Bounds on the magnetization curve of the spin-1/2 Heisenberg antiferromagnet on the ruby lattice with centred hexagons, J = (1, 1, 2/3)

Spins 1/2 sit on the infinite ruby lattice with centred hexagons. Its 2D cell has seven sites (A, B1 to B6), and B5(0,1) is B5 shifted by (0,1) cells. Each cell's 18 bonds form three symmetry classes:
class 1, J₁ = 1: B1–B2, B1–B3, B2–B3, B4–B5, B4–B6, B5–B6 (making triangles)
class 2, J₂ = 1: B1–B4, B1–B5(0,1), B2–B4(1,0), B2–B6(0,1), B3–B5(1,0), B3–B6 (making hexagons)
class 3, J₃ = 2/3: A–B1, A–B2(−1,0), A–B3(−1,1), A–B4, A–B5(0,1), A–B6(−1,1) (spokes, making six-arm stars)
H = Σ J Sᵢ·Sⱼ − h Σ Sᶻᵢ counts each bond once, with ħ = 1. Bound the ground-state energy per site e at every h ≥ 0, and the field h* at which all spins become polarized.

Decimal bounds and ranges are rounded outwards (lower ends down, upper ends up), the cone's coefficient of sin²θ up and its highest h down. Gaps and the trial energy's size come from the rounded bounds.

Let c₁, c₂, c₃ be the mean of ⟨S·S⟩ over each class, and m that of ⟨Sᶻ⟩, which by site letter is m = (1/7)m(A) + (6/7)m(B). Then e = (6/7)c₁ + (6/7)c₂ + (4/7)c₃ − hm. A piece with total spin T has Tᶻ ≤ T, so any rising line under its levels, plotted against T, is an operator inequality in Tᶻ. Averaged over the piece's symmetry copies, it holds for these means in any state. S₁, S₂, … are a piece's spins as listed, and a sum of spins shares its letter with its quantum number.

The bond B1–B2 has levels −3/4, 1/4 at T = 0, 1, so c₁ ≥ max[−3/4, 2m(B) − 3/4].
The bond B1–B4 likewise gives c₂ ≥ max[−3/4, 2m(B) − 3/4].
The bond A–B1 likewise gives c₃ ≥ max[−3/4, m(A) + m(B) − 3/4].
(a) On the bow tie {B1, A, B4, B2, B3}, K = S₂+S₃, L = S₄+S₅, M = K+L and T = S₁+M give S₁·M + S₄·S₅ + S₂·S₃ = (1/2)T(T+1) − (1/2)M(M+1) + (1/2)L(L+1) + (1/2)K(K+1) − 15/8. Its lowest level for each T is −3/2, −1, 3/2 at T = 1/2, 3/2, 5/2, and Tᶻ averages to m(A) + 4m(B). So
  3c₁ + c₂ + 2c₃ ≥ max[−3/2, (1/2)m(A) + 2m(B) − 7/4, (5/2)m(A) + 10m(B) − 19/4].
(b) On the triangle {B1, B2, B3}, T = S₁+S₂+S₃ gives S₁·S₂ + S₁·S₃ + S₂·S₃ = (1/2)T(T+1) − 9/8. Its lowest level for each T is −3/4, 3/4 at T = 1/2, 3/2, and Tᶻ averages to 3m(B). So
  3c₁ ≥ max[−3/4, (9/2)m(B) − 3/2].
(c) The triangle {A, B1, B4} has the levels of (b), and Tᶻ averages to m(A) + 2m(B). So
  c₂ + 2c₃ ≥ max[−3/4, (3/2)m(A) + 3m(B) − 3/2].
(d) On the 5-site piece {B1, B4, B5(0,1), B2, B3}, K = S₄+S₅, L = S₂+S₃+K and T = S₁+L give 2S₁·L + S₄·S₅ = T(T+1) − L(L+1) + (1/2)K(K+1) − 3/2. Its lowest level for each T is −11/4, −11/4, 9/4 at T = 1/2, 3/2, 5/2, and Tᶻ averages to 5m(B). So
  5c₁ + 4c₂ ≥ max[−11/4, 25m(B) − 41/4].

Minimizing e under these, with c₁ ≤ 1/4, c₂ ≤ 1/4, c₃ ≤ 1/4, |m(A)| ≤ 1/2 and |m(B)| ≤ 1/2, gives a broken line:
h | optimal c₁, c₂, c₃ | optimal m(A), m(B) | e ≥
0 to 3/22 | −1/4, −3/8, −3/16 | −1/6, 1/6 | −9/14 − (5/42)h
3/22 to 4/19 | −29/124, −49/124, −11/62 | −7/62, 11/62 | −139/217 − (59/434)h
4/19 to 79/49 | −23/116, −51/116, −9/58 | 11/58, 9/58 | −129/203 − (65/406)h
79/49 to 3 | −29/124, −49/124, −5/62 | 17/62, 11/62 | −127/217 − (83/434)h
3 to 23/6 | −29/124, −49/124, 11/124 | 1/2, 11/62 | −106/217 − (97/434)h
above 23/6 | 1/4, 1/4, 1/4 | 1/2, 1/2 | 4/7 − (1/2)h
As e is concave in h, and its slope is at least −1/2, only the corners need proof, each by a positive combination of the inequalities. For example:
  h = 0: e = (1/21)(3c₁ + c₂ + 2c₃) + (5/21)(c₂ + 2c₃) + (1/7)(5c₁ + 4c₂) ≥ −1/14 − 5/28 − 11/28 = −9/14
  h = 79/49: e = (124/343)(c₂ − 2m(B)) + (34/343)(6c₁ + 2c₂ + 4c₃ − m(A) − 4m(B)) + (15/343)(2c₂ + 4c₃ − 3m(A) − 6m(B)) + (18/343)(5c₁ + 4c₂) ≥ −93/343 − 17/49 − 45/343 − 99/686 = −613/686
  h = 23/6: e = (5/42)(−m(A)) + (4/7)(c₂ − 2m(B)) + (3/7)(2c₁ − 3m(B)) + (1/7)(2c₂ + 4c₃ − 3m(A) − 6m(B)) ≥ −5/84 − 3/7 − 3/7 − 3/7 = −113/84

Trial states give upper bounds. In the cone state the spins have azimuth 0° at A, 105° at B1, 225° at B2, 345° at B3, 270° at B4, 30° at B5, 150° at B6, advancing by 120° and 240° per cell along the axes, and one polar angle θ. So e ≤ −0.3326 sin²θ + (4/7) cos²θ − (1/2)h cos θ, which is least at cos θ ≈ 0.2765 h, up to 1.
State 1 has all spins up: c₁ = 1/4, c₂ = 1/4, c₃ = 1/4 and m = 1/2, so e ≤ 4/7 − (1/2)h.

The pieces are added one at a time below. Gaps are relative to 0.332, the size of the trial energy at h = 0. The last column is what the inequalities allow once e is at most the trial energy, before that is rounded.
h | e ≥ from bonds | with (a) | with (b) | with (c) | with (d) | e ≤ | gap | m over its saturated value
0 | −1.715 | −0.858 | −0.858 | −0.858 | −0.643 | −0.332 (cone) | 94% | ≤ 0.53
1 | −1.715 | −0.929 | −0.929 | −0.929 | −0.796 | −0.401 (cone) | 119% | ≤ 0.67
2 | −1.715 | −1.000 | −1.000 | −1.000 | −0.968 | −0.609 (cone) | 108% | ≤ 0.81
3 | −1.715 | −1.286 | −1.237 | −1.167 | −1.159 | −0.954 (cone) | 62% | 0.20 to 0.94

Above h = 23/6 the lower bound equals the polarized state's energy, so h* ≤ 23/6. The cone is lower than that state up to h = 3.616. Small tilts εu, with u = 0, 3, −2, −2, −2, −2, 3 on A, B1, B2, B3, B4, B5, B6 and reversed with each step along the first axis, do better. As Σ(uᵢ − uⱼ)² is 100, 132 and 34 by class, they change a cell's energy by ε²/2 times hΣSᵢuᵢ² − ΣJSᵢSⱼ(uᵢ − uⱼ)² = 17h − 191/3, which is negative for h < 191/51. So 3.745 ≤ h* ≤ 3.834.